A lower bound worked in full for borirene (C₂H₃B), (4e, 4o)

The model geometry is planar C2v, with these bond lengths in Å: C1–C2 1.35; each B–C 1.48; C1–H1, C2–H2 1.09; B–H3 1.19. Angle: H1–C1–B 158°. H is the Coulomb Hamiltonian of 4 electrons in the 4 natural orbitals of a ¹A₁ CASSCF/def2-SVP solution, with 8 inner orbitals (5 a₁, 3 b₂) kept full.

Orbitals (C2v labels; main atomic weights):
1 (a₁): σ(C1–C2); C 2p 85%, C 2s 12%
2 (b₁): π(C–C, B–C); C 2p 82%, B 2p 17%
3 (a₂): π*(C1–C2); C 2p 99%
4 (b₂): σ*(C1–C2); C 2p 60%, C 2s 34%

With E_pq = Σ_σ a†_pσ a_qσ, and leaving out the constant energy of the nuclei and inner orbitals, H = Σ h_pq E_pq + ½ Σ (pq|rs)(E_pq E_rs − δ_qr E_ps). The integrals below, rounded to whole millihartrees (mEh), define this finite model, whose lower bounds say nothing about the continuum. Those not related to them by permutation symmetry are zero.
h₁₁ = −2218, h₂₂ = −1760, h₃₃ = −1510, h₄₄ = −1255
(11|11) = 670, (22|22) = 433, (33|33) = 520, (44|44) = 686, (11|22) = 466, (11|33) = 504, (11|44) = 654, (22|33) = 456, (22|44) = 474, (33|44) = 536
(12|12) = 35, (13|13) = 16, (14|14) = 155, (23|23) = 124, (24|24) = 22, (34|34) = 41
(12|34) = 33, (13|24) = 18, (14|23) = 104

Enclose its lowest singlet energy E by a trial state and a certificate short enough to check.

Energy bounds are rounded outwards (lower ones down, upper ones up), and floors on eigenvalues and the certificate's constant are rounded down. Gaps come from the printed energies.

The determinant Φ with occupations |2200⟩ has E₀ = 2h₁₁ + 2h₂₂ + (11|11) + (22|22) + 4(11|22) − 2(12|12) = −5059. These orthogonal functions have its spin:
E₃₂E₄₁Φ, with squared norm 4 and coupling to Φ −2(13|24) + 4(14|23) = 380
E₃₂²Φ/2, with coupling to Φ (23|23) = 124, lies −2h₂₂ + 2h₃₃ − (22|22) + (33|33) − 4(11|22) + 4(11|33) + 2(12|12) − 2(13|13) = 777 above it
E₄₁²Φ/2, with coupling to Φ (14|14) = 155
E₃₁²E₄₂²Φ/4, with coupling to Φ 0
On Φ and these, H − E₀ has the lower triangle [0; 380, 6512; 124, 350, 777; 155, 350, 0, 2000; 0, 380, 155, 124, 2797]. The coefficients 1, −0.05, −0.13, −0.07, 0.02 give E ≤ −5059 − 46.5231/1.0322 ≤ −5104.07. Full CI, which is numerically exact, gives E ≤ −5105.836, so the correlation energy E₀ − E is 46.836 mEh.

On 4 electrons, H is a sum over pairs of K = (h + h′)/3 + v, where h and h′ act on the pair's two electrons and v is their repulsion. A singlet has on average 3 singlet and 3 triplet pairs. Each costs at least K's lowest eigenvalue for its spin (the D condition). The normalized pair 11 has 2×(−2218)/3 + 670 = −808.7, and 12 has (−2218 − 1760)/3 + 466 ± 35. Here are K's blocks, as rounded lower triangles, each with a floor on its eigenvalues that was proved by exact elimination.
Singlet 11, 22, 33, 44: [−808.7; 35.0, −740.3; 16.0, 124.0, −486.7; 155.0, 22.0, 41.0, −150.7] ≥ −853.9
Singlet 12, 34: [−825.0; 122.0, −344.7] ≥ −854.3
Singlet 13, 24: [−722.7; 137.0, −509.0] ≥ −789.6
Singlet 14, 23: [−348.7; 51.0, −510.0] ≥ −524.8
Triplet 12, 34: [−895.0; −86.0, −426.7] ≥ −910.3
Triplet 13, 24: [−754.7; −71.0, −553.0] ≥ −777.2
Triplet 14, 23: [−658.7; 15.0, −758.0] ≥ −760.3
So E ≥ −3×854.3 − 3×910.3 = −5293.8, a gap of 401% of the correlation energy.

Holes give the Q condition. The full shell has the Fock elements F₁₁ = −2218 + 670 + 2×466 − 35 + 2×504 − 16 + 2×654 − 155 = 1494, F₂₂ = −1760 + 433 + 2×466 − 35 + 2×456 − 124 + 2×474 − 22 = 1284, F₃₃ = −1510 + 520 + 2×504 − 16 + 2×456 − 124 + 2×536 − 41 = 1821 and F₄₄ = −1255 + 686 + 2×654 − 155 + 2×474 − 22 + 2×536 − 41 = 2541, and the energy tr(h + F) = 397. Its 4 holes have −F for h and the same repulsion, and form 3 singlet and 3 triplet pairs.
Singlet 11, 22, 33, 44: [−326.0; 35.0, −423.0; 16.0, 124.0, −694.0; 155.0, 22.0, 41.0, −1008.0] ≥ −1045.5
Singlet 12, 34: [−425.0; 122.0, −877.0] ≥ −907.9
Singlet 13, 24: [−585.0; 137.0, −779.0] ≥ −849.9
Singlet 14, 23: [−536.0; 51.0, −455.0] ≥ −560.7
Triplet 12, 34: [−495.0; −86.0, −959.0] ≥ −974.5
Triplet 13, 24: [−617.0; −71.0, −823.0] ≥ −845.1
Triplet 14, 23: [−846.0; 15.0, −703.0] ≥ −847.6
So E ≥ 397 − 3×1045.5 − 3×974.5 = −5663.0, a gap of 1190%.

Subtracting squares first does better. Let γ_pq = ⟨E_pq⟩ and Γ_pq,rs = Σ_στ ⟨a†_pσ a†_qτ a_sτ a_rσ⟩ = Γ_qp,sr = Γ_rs,pq in a real state, so that ⟨H⟩ = Σ h_pq γ_pq + ½ Σ (pr|qs) Γ_pq,rs. ‖B‖² is ⟨B†B⟩ summed over any spin components, P†_pq = a†_p↑a†_q↓ + a†_q↑a†_p↓ (one term if p = q), and σ_pq = a†_p σ a_q with Pauli's matrices.
s₁ = ‖E₁₄ + 0.39E₂₃ + 0.15E₃₂ + 0.11E₄₁‖² = 0.0121γ₁₁ + 0.0225γ₂₂ + 0.1521γ₃₃ + γ₄₄ + 1.0121Γ₁₄,₄₁ + 0.1746Γ₂₃,₃₂ + 0.22Γ₁₁,₄₄ + 0.3858Γ₁₂,₄₃ + 0.813Γ₁₃,₄₂ + 0.117Γ₂₂,₃₃
s₂ = ‖P†₂₂ + 0.71P†₁₁ + 0.14P†₃₃ + 0.09P†₄₄‖² = 1.5318 − 0.5041γ₁₁ − γ₂₂ − 0.0196γ₃₃ − 0.0081γ₄₄ + 0.25205Γ₁₁,₁₁ + 0.5Γ₂₂,₂₂ + 0.0098Γ₃₃,₃₃ + 0.00405Γ₄₄,₄₄ + 0.71Γ₁₁,₂₂ + 0.0994Γ₁₁,₃₃ + 0.0639Γ₁₁,₄₄ + 0.14Γ₂₂,₃₃ + 0.09Γ₂₂,₄₄ + 0.0126Γ₃₃,₄₄
s₃ = ‖E₁₂ + 0.7E₄₃ − 0.5E₃₄ − 0.33E₂₁‖² = 0.1089γ₁₁ + γ₂₂ + 0.49γ₃₃ + 0.25γ₄₄ + 1.1089Γ₁₂,₂₁ + 0.74Γ₃₄,₄₃ − 0.66Γ₁₁,₂₂ + 1.73Γ₁₃,₂₄ − 1.462Γ₁₄,₂₃ − 0.7Γ₃₃,₄₄
s₄ = ‖P†₁₁ − 0.7P†₂₂ − 0.09P†₃₃ + 0.05P†₄₄‖² = 1.5006 − γ₁₁ − 0.49γ₂₂ − 0.0081γ₃₃ − 0.0025γ₄₄ + 0.5Γ₁₁,₁₁ + 0.245Γ₂₂,₂₂ + 0.00405Γ₃₃,₃₃ + 0.00125Γ₄₄,₄₄ − 0.7Γ₁₁,₂₂ − 0.09Γ₁₁,₃₃ + 0.05Γ₁₁,₄₄ + 0.063Γ₂₂,₃₃ − 0.035Γ₂₂,₄₄ − 0.0045Γ₃₃,₄₄
s₅ = ‖σ₁₄ + 0.26σ₂₃ − 0.08σ₄₁ − 0.06σ₃₂‖² = 0.0192γ₁₁ + 0.0108γ₂₂ + 0.2028γ₃₃ + 3γ₄₄ − 2.0128Γ₁₄,₁₄ − 1.0064Γ₁₄,₄₁ − 0.1424Γ₂₃,₂₃ − 0.0712Γ₂₃,₃₂ + 0.48Γ₁₁,₄₄ + 0.3232Γ₁₂,₃₄ + 0.1616Γ₁₂,₄₃ − 1.0592Γ₁₃,₂₄ − 0.5296Γ₁₃,₄₂ + 0.0936Γ₂₂,₃₃
s₆ = ‖E₂₄ + 0.97E₁₃‖² = 0.9409γ₃₃ + γ₄₄ + 0.9409Γ₁₃,₃₁ + Γ₂₄,₄₂ + 1.94Γ₁₄,₃₂
s₇ = ‖E₂₃ − 0.41E₁₄ + 0.1E₃₂ + 0.06E₄₁‖² = 0.0036γ₁₁ + 0.01γ₂₂ + γ₃₃ + 0.1681γ₄₄ + 0.1717Γ₁₄,₄₁ + 1.01Γ₂₃,₃₂ − 0.0492Γ₁₁,₄₄ + 0.038Γ₁₂,₄₃ − 0.808Γ₁₃,₄₂ + 0.2Γ₂₂,₃₃
s₈ = ‖E₃₃ + 0.98E₂₂ − 0.98E₁₁ − 0.89E₄₄‖² = 0.9604γ₁₁ + 0.9604γ₂₂ + γ₃₃ + 0.7921γ₄₄ + 0.9604Γ₁₁,₁₁ − 1.9208Γ₁₂,₁₂ − 1.96Γ₁₃,₁₃ + 1.7444Γ₁₄,₁₄ + 0.9604Γ₂₂,₂₂ + 1.96Γ₂₃,₂₃ − 1.7444Γ₂₄,₂₄ + Γ₃₃,₃₃ − 1.78Γ₃₄,₃₄ + 0.7921Γ₄₄,₄₄
s₉ = ‖E₃₄ + 0.58E₂₁ + 0.53E₁₂ + 0.23E₄₃‖² = 0.3364γ₁₁ + 0.2809γ₂₂ + 0.0529γ₃₃ + γ₄₄ + 0.6173Γ₁₂,₂₁ + 1.0529Γ₃₄,₄₃ + 0.6148Γ₁₁,₂₂ + 1.4038Γ₁₃,₂₄ + 1.3268Γ₁₄,₂₃ + 0.46Γ₃₃,₄₄

In ⟨H⟩ − 469.3s₁ − 105s₂ − 78s₃ − 4s₄ − 97.3s₅ − 88.5s₆ − 133.7s₇ − 18s₈ − 23s₉, these coefficients change:
constant: −1.5318×105 − 1.5006×4 ≥ −166.85
γ₁₁: −2218 − 0.0121×469.3 + 0.5041×105 − 0.1089×78 + 4 − 0.0192×97.3 − 0.0036×133.7 − 0.9604×18 − 0.3364×23 ≈ −2202.62
γ₂₂: −1760 − 0.0225×469.3 + 105 − 78 + 0.49×4 − 0.0108×97.3 − 0.01×133.7 − 0.9604×18 − 0.2809×23 ≈ −1767.73
γ₃₃: −1510 − 0.1521×469.3 + 0.0196×105 − 0.49×78 + 0.0081×4 − 0.2028×97.3 − 0.9409×88.5 − 133.7 − 18 − 0.0529×23 ≈ −1873.43
γ₄₄: −1255 − 469.3 + 0.0081×105 − 0.25×78 + 0.0025×4 − 3×97.3 − 88.5 − 0.1681×133.7 − 0.7921×18 − 23 ≈ −2183.07
Γ₁₁,₁₁: 335 − 0.25205×105 − 0.5×4 − 0.9604×18 ≈ 289.25
Γ₁₂,₁₂: 466 + 1.9208×18 ≈ 500.57
Γ₁₂,₂₁: 35 − 1.1089×78 − 0.6173×23 ≈ −65.69
Γ₁₃,₁₃: 504 + 1.96×18 = 539.28
Γ₁₃,₃₁: 16 − 0.9409×88.5 ≈ −67.27
Γ₁₄,₁₄: 654 + 2.0128×97.3 − 1.7444×18 ≈ 818.45
Γ₁₄,₄₁: 155 − 1.0121×469.3 + 1.0064×97.3 − 0.1717×133.7 ≈ −245.01
Γ₂₂,₂₂: 216.5 − 0.5×105 − 0.245×4 − 0.9604×18 ≈ 145.73
Γ₂₃,₂₃: 456 + 0.1424×97.3 − 1.96×18 ≈ 434.58
Γ₂₃,₃₂: 124 − 0.1746×469.3 + 0.0712×97.3 − 1.01×133.7 ≈ −86.05
Γ₂₄,₂₄: 474 + 1.7444×18 ≈ 505.4
Γ₂₄,₄₂: 22 − 88.5 = −66.5
Γ₃₃,₃₃: 260 − 0.0098×105 − 0.00405×4 − 18 ≈ 240.95
Γ₃₄,₃₄: 536 + 1.78×18 = 568.04
Γ₃₄,₄₃: 41 − 0.74×78 − 1.0529×23 ≈ −40.94
Γ₄₄,₄₄: 343 − 0.00405×105 − 0.00125×4 − 0.7921×18 ≈ 328.31
Γ₁₁,₂₂: 35 − 0.71×105 + 0.66×78 + 0.7×4 − 0.6148×23 ≈ 0.59
Γ₁₁,₃₃: 16 − 0.0994×105 + 0.09×4 ≈ 5.92
Γ₁₁,₄₄: 155 − 0.22×469.3 − 0.0639×105 − 0.05×4 − 0.48×97.3 + 0.0492×133.7 ≈ 4.72
Γ₁₂,₃₄: 36 − 0.3232×97.3 ≈ 4.55
Γ₁₂,₄₃: 208 − 0.3858×469.3 − 0.1616×97.3 − 0.038×133.7 ≈ 6.14
Γ₁₃,₂₄: 66 − 1.73×78 + 1.0592×97.3 − 1.4038×23 ≈ 1.83
Γ₁₃,₄₂: 208 − 0.813×469.3 + 0.5296×97.3 + 0.808×133.7 ≈ −13.98
Γ₁₄,₂₃: 66 + 1.462×78 − 1.3268×23 ≈ 149.52
Γ₁₄,₃₂: 36 − 1.94×88.5 = −135.69
Γ₂₂,₃₃: 124 − 0.117×469.3 − 0.14×105 − 0.063×4 − 0.0936×97.3 − 0.2×133.7 ≈ 18.29
Γ₂₂,₄₄: 22 − 0.09×105 + 0.035×4 = 12.69
Γ₃₃,₄₄: 41 − 0.0126×105 + 0.7×78 + 0.0045×4 − 0.46×23 ≈ 83.72
Sharing each, unrounded, among its equal moments gives new integrals, and a new K.
Singlet 11, 22, 33, 44: [−889.92; 0.59, −887.02; 5.92, 18.29, −767.04; 4.72, 12.69, 83.72, −798.76] ≥ −890.36
Singlet 12, 34: [−888.57; 5.35, −825.06] ≥ −889.02
Singlet 13, 24: [−886.67; −6.07, −878.04] ≥ −889.81
Singlet 14, 23: [−888.46; 6.91, −865.19] ≥ −890.37
Triplet 12, 34: [−757.18; −0.79, −743.19] ≥ −757.23
Triplet 13, 24: [−752.13; 7.91, −745.04] ≥ −757.26
Triplet 14, 23: [−398.44; 142.60, −693.10] ≥ −750.81
So E ≥ −166.85 − 3×890.37 − 3×757.26 = −5109.74, a gap of 8.3%, and with the short trial state −5109.74 ≤ E ≤ −5104.07.

What each square buys, with the weights optimized afresh each time:
square | E ≥ with those up to it | E ≥ with all but it
s₁ | −5211.6 | −5221.2
s₂ | −5193.3 | −5149.0
s₃ | −5153.8 | −5160.9
s₄ | −5120.6 | −5107.7
s₅ | −5119.9 | −5119.6
s₆ | −5112.4 | −5116.4
s₇ | −5110.7 | −5112.3
s₈ | −5108.7 | −5110.7
s₉ | −5107.5 | −5108.7

A semidefinite program over all squares of aa, a†a† and a†a (DQG) certifies −5106.765 (a gap of 2.0%, in 0.03 s). Adding T1 and T2′, the sums of two squares of cubic operators whose three-electron terms cancel, gives −5105.885 (a gap of 0.10%, in 0.08 s).